Cutting an 11-site piece of the triangular lattice into fragments: lower bounds in the extended Hubbard model

The sites, with one orbital each, lie on a triangular grid:

 1   2   3   4
   5   6   7   8   9
    10          11

The 18 nearest-neighbour bonds are 1–2–3–4, 5–6–7–8–9, 1–5, 2–5, 2–6, 3–6, 3–7, 4–7, 4–8, 5–10, 6–10, 8–11 and 9–11. The Hamiltonian is H = −t Σ hᵢⱼ + U Σ nᵢ↑nᵢ↓ + V Σ (nᵢ − 1)(nⱼ − 1), where hᵢⱼ = Σσ (c†ᵢσ cⱼσ + h.c.) hops along a bond. Here t = 1, U = 8 and V = 2 on the bonds, so energies are in units of t.

We bound E₀, the lowest energy of this finite lattice model with 11 electrons, using interacting pieces of at most six sites.

Bounds are rounded outwards (lower ones down, upper ones up, after a tiny safety margin that can shift even round values). Gaps and percentages come from the printed numbers.

From above, the best determinant found gives −4.137 and a Lanczos vector of spin 1/2 over 213,444 determinants gives E₀ ≤ −5.382, with a hopping energy of −10.1. For a lower bound, put xᵢ = nᵢ − 1 and qᵢ = xᵢ²/2. Since Σxᵢ = 0, the on-site terms equal 8Σqᵢ, and any multiple μΣxᵢ can be subtracted. If H is cut into pieces, E₀ is at least the sum of their lowest eigenvalues, each taken over all electron numbers N and spins S (Anderson's bound).

Start with the bonds. Each term is shared equally among those of the 18 pieces that contain it. Here μ = 0. Like pieces share a row.

piece | how many | N, S | energy ≥
−h₁₂ + 4q₁ + 2q₂ + 2x₁x₂ | 5 | 2, 0 | −1.5616
−h₂₃ + 2(q₂ + q₃) + 2x₂x₃ | 4 | 2, 0 | −2.0001
−h₂₆ + 2q₂ + 1.6q₆ + 2x₂x₆ | 4 | 2, 0 | −2.1025
−h₃₄ + 2q₃ + (8/3)q₄ + 2x₃x₄ | 3 | 2, 0 | −1.8403
−h₆,₁₀ + 1.6q₆ + 4q₁₀ + 2x₆x₁₀ | 1 | 2, 0 | −1.6397
−h₉,₁₁ + 4(q₉ + q₁₁) + 2x₉x₁₁ | 1 | 2, 0 | −1.2361

So E₀ ≥ −5×1.5616 − 4×2.0001 − 4×2.1025 − 3×1.8403 − 1.6397 − 1.2361 = −32.6151. The pieces' ground states disagree: ⟨q₂⟩ is 0.189 in {1, 2} but 0.262 in {2, 6} (the symmetry-averaged trial state has 0.081). Moving a little of a term to the piece where it contributes the higher energy raises the sum.

The next table tunes the shares, then adds a free-electron piece that spans the whole graph (its minimum is −Σ|one-electron levels|), and then lets overlapping pieces trade terms Sᵢ·Sⱼ, xᵢxⱼ and longer hops that cancel in the sum. Each entry has its own tuned μ. A piece that lies inside a larger one is dropped.

pieces | how many | sites in each | equal | tuned | free piece | trades | gap/hopping energy | seconds
bonds | 18 | 2 | −32.62 | −32.23 | −15.17 | −15.17 | 97% | 3.3
stars (a site and its neighbours) | 6 | 5–6 | −7.65 | −6.29 | −6.29 | −6.22 | 8.3% | 15
connected triples | 31 | 3 | −16.94 | −10.40 | −9.98 | −9.93 | 45% | 14
triangles | 8 | 3 | −12.61 | −10.63 | −10.02 | −10.01 | 46% | 1.5
connected sets of four | 51 | 4 | −15.78 | −7.77 | −7.77 | −7.59 | 22% | 98
fused triangles (joined in pairs where they share a bond) | 7 | 3–4 | −10.15 | −8.82 | −8.71 | −8.51 | 31% | 2.0

For the stars, the three steps remove 60%, 0% and 3% of the equal shares' gap.

Here is a whole certificate on the stars, with the shares from the column “tuned” rounded. Here μ = 0.33. A piece's slack is its mean in the trial state less its bound.

piece | copies | N, S | energy ≥ | slack
−0.57h₁₂ − 0.32h₁₅ − 0.38h₂₃ − 0.42h₂₅ − 0.2h₂₆ − 0.05h₃₆ − 0.12h₅₆ + 3.53q₁ + 5.7q₂ + 0.54q₃ + 0.86q₅ + 0.24q₆ − 0.21x₁ − 0.11x₂ + 0.06x₃ − 0.13x₅ − 0.01x₆ + 1.77x₁x₂ + 0.43x₁x₅ + 0.96x₂x₃ + 1.13x₂x₅ + 1.02x₂x₆ + 0.01x₅x₆ | 1 | 5, 1/2 | −0.743 | 0.120
−0.43h₁₂ − 0.68h₁₅ − 0.52h₂₅ − 0.27h₂₆ − 0.46h₅₆ − 0.65h₅,₁₀ − 0.4h₆,₁₀ + 4.47q₁ + 0.64q₂ + 6.32q₅ + 0.38q₆ + 4.22q₁₀ − 0.12(x₁ + x₂) − 0.09x₅ − 0.08x₆ − 0.1x₁₀ + 0.23x₁x₂ + 1.57x₁x₅ + 0.52x₂x₅ − 0.51x₂x₆ + 0.58x₅x₆ + 1.66x₅x₁₀ + 0.05x₆x₁₀ | 1 | 6, 0 | −1.162 | 0.074
−0.48h₂₃ − 0.17h₂₆ − 0.33h₃₄ − 0.35h₃₆ − 0.29h₃₇ − 0.09h₄₇ − 0.14h₆₇ + 0.74q₂ + 5.38q₃ + 0.94q₄ + 0.41q₆ + 0.72q₇ − 0.05(x₂ + x₆ + x₇) − 0.18x₃ − 0.04x₄ + 0.68x₂x₃ − 0.17x₂x₆ + 1.3x₃x₄ + 0.95x₃x₆ + 1.26x₃x₇ + 0.23x₄x₇ + 0.01x₆x₇ | 1 | 2, 0 | −0.698 | 0.194
−0.14h₂₃ − 0.06h₂₅ − 0.36h₂₆ − 0.33h₃₆ − 0.16h₃₇ − 0.42h₅₆ − 0.35h₅,₁₀ − 0.4h₆₇ − 0.6h₆,₁₀ + 0.92q₂ + 1.07q₃ + 0.82q₅ + 6.56q₆ + 0.66q₇ + 3.78q₁₀ − 0.05x₂ − 0.08x₃ − 0.11x₅ − 0.21x₆ + 0.05x₇ − 0.23x₁₀ + 0.36x₂x₃ + 0.35x₂x₅ + 1.66x₂x₆ + 1.54x₃x₆ + 0.03x₃x₇ + 1.41x₅x₆ + 0.34x₅x₁₀ + 1.28x₆x₇ + 1.95x₆x₁₀ | 1 | 9, 1/2 | −0.972 | 0.196
−0.67(h₃₄ + h₄₈) − 0.27h₃₆ − 0.55h₃₇ − 0.79h₄₇ − 0.46h₆₇ − 0.68h₇₈ + 1.01q₃ + 6.54q₄ + 0.41q₆ + 6.41q₇ + 2.31q₈ − 0.13x₃ − 0.24x₄ + 0.02x₆ − 0.26x₇ − 0.21x₈ + 0.7x₃x₄ − 0.49x₃x₆ + 0.71(x₃x₇ + x₆x₇) + 1.91x₄x₇ + 1.06x₄x₈ + 1.2x₇x₈ | 1 | 6, 0 | −1.447 | 0.272
−0.12h₄₇ − 0.33h₄₈ − 0.32h₇₈ − (h₈₉ + h₈,₁₁ + h₉,₁₁) + 0.52q₄ + 0.21q₇ + 5.69q₈ + 8(q₉ + q₁₁) − 0.05x₄ − 0.07x₇ − 0.12x₈ − 0.33(x₉ + x₁₁) − 0.14x₄x₇ + 0.94x₄x₈ + 0.8x₇x₈ + 2(x₈x₉ + x₈x₁₁ + x₉x₁₁) | 1 | 7, 1/2 | −1.305 | 0.089

So E₀ ≥ −0.743 − 1.162 − 0.698 − 0.972 − 1.447 − 1.305 = −6.327. The slacks add up to 0.945, which is this certificate's gap, and 29% of that lies in the piece on {3, 4, 6, 7, 8}. The best entry in the table of all the cuts gives −6.22 ≤ E₀ ≤ −5.382.